Young-diagram inequalities for the SU(3) chain of bow ties

For each n ∈ ℤ, the sites aₙ, bₙ, cₙ, dₙ and fₙ have three states (colours), P swaps two sites, and

H = Σₙ [2 [P(aₙ, cₙ) + P(bₙ, cₙ) + P(cₙ, dₙ) + P(cₙ, fₙ) + P(aₙ, bₙ) + P(dₙ, fₙ)] + P(dₙ, aₙ₊₁) + P(fₙ, bₙ₊₁)].

Bound the ground-state energy per cell, e, in exact rationals.

Bounds and percentage ranges are rounded outwards (lower ends down, upper ends up), but values after ≈ are rounded to the nearest. The gap and percentages come from the printed bounds.

Averaged over n, let x = ⟨P(aₙ, cₙ) + P(bₙ, cₙ) + P(cₙ, dₙ) + P(cₙ, fₙ)⟩/4, y = ⟨P(aₙ, bₙ) + P(dₙ, fₙ)⟩/2 and z = ⟨P(dₙ, aₙ₊₁) + P(fₙ, bₙ₊₁)⟩/2, so that e = 8x + 4y + 2z. A block here is two groups of sites, with one coupling inside each and one between them. The sum P(A) of all swaps in a group equals Σ(column − row) over the boxes of its Young diagram, which has at most three rows and is written by row lengths. The swaps across are P(A; B) = P(A ∪ B) − P(A) − P(B), and α⊗β → γ gives the diagrams of A, B and A ∪ B. A block's lowest level, averaged over its images under the lattice's symmetries, is a linear inequality on the means, and a linear program combines these.

Single bonds give x ≥ −1, y ≥ −1 and z ≥ −1, so e ≥ −8 − 4 − 2 = −14. Such blocks of three gain nothing in x, y and z alone.

Blocks of four sites:
- P(a₁, b₁, d₁; c₁) is least for [21]⊗[1] → [211], at −2 − 0 = −2, so x ≥ −2/3 (the last optimum had −1).
- P(d₁, b₂; f₁, a₂) is least for [11]⊗[2] → [211], at −2 + 1 − 1 = −2, tied with [2]⊗[11] → [211] and [2]⊗[2] → [22], so y + z ≥ −1 (was −2).
Then e = 8x + 2y + 2(y + z) ≥ −16/3 − 2 − 2 = −28/3 ≈ −9.3333. An optimal point is x = −2/3, y = −1, z = 0.

Blocks of five sites:
- P(a₁, b₁, d₁, f₁; c₁) is least for [22]⊗[1] → [221], at −2 − 0 = −2, tied with [31]⊗[1] → [311], so x ≥ −1/2 (was −2/3).
Then e = 8x + 2y + 2(y + z) ≥ −4 − 2 − 2 = −8. An optimal point is x = −1/2, y = −1, z = 0. Such blocks of six gain nothing in x, y and z alone.

All two-group blocks of up to six among seven consecutive sites (ordered a₁, b₁, c₁, d₁, f₁, a₂, …), with 12 unknowns, stay at −8.

From above, take products of antisymmetrized blocks. A swap is −1 inside one, and between blocks its mean is the chance of equal colours. Periods of 1 and 2 cells were searched.
- Single sites, repeated every cell: give colour 1 to a₁, f₁, colour 2 to b₁, d₁ and colour 3 to c₁. Then x = 0, y = 0 and z = 0, so e ≤ 0.
- Pairs, repeated every two cells: antisymmetrize a₁b₁ in colours {1, 2}, d₁f₁ in colours {1, 2}, a₂b₂ in colours {1, 3} and d₂f₂ in colours {1, 3}; give colour 2 to c₂ and colour 3 to c₁. Then x = 0, y = −1 and z = 1/4, so e ≤ −7/2 = −3.5.
- Up to three sites, repeated every two cells: antisymmetrize a₁b₁c₁ in a singlet, d₁f₁ in colours {1, 2}, a₂b₂ in colours {1, 3} and c₂d₂f₂ in a singlet. Then x = (−4×1 + 4×1/3)/8 = −1/3, y = −1 and z = (2×1/4 + 2×1/3)/4 = 7/24, so e ≤ −73/12 ≈ −6.0833.

Numerically, weighted clusters of 9 sites certify e ≥ −7.792 (0.4 s for the best cluster tried), and a matrix-product state of bond dimension 32 certifies e ≤ −7.654 (5 s). The gap between the rational bounds −8 and −73/12 is 1.92, about 16% of the best upper bound's depth below the infinite-temperature energy of 14/3. By the numerical bounds, the rational lower bound's own error is 10 to 19% of that gap.

The matrix-product state has x = −0.4935, y = −0.9663 and z = 0.0793 (uncertified). Its excess over −8, which includes its own error, is the sum of each inequality's slack times its multiplier:

inequality | slack | multiplier | product
x ≥ −1/2 | 0.0065 | 8 | 0.0520
y ≥ −1 | 0.0337 | 2 | 0.0674
y + z ≥ −1 | 0.1130 | 2 | 0.2260

These products, from the rounded means, add up to 0.3454.

With coupling J on the z bonds, e = 8x + 4y + 2Jz. The inequalities above give:

J | optimal x, y, z | e ≥
0 to 2 | −1/2, −1, 0 | −8
2 to 8 | −1/2, 0, −1 | −4 − 2J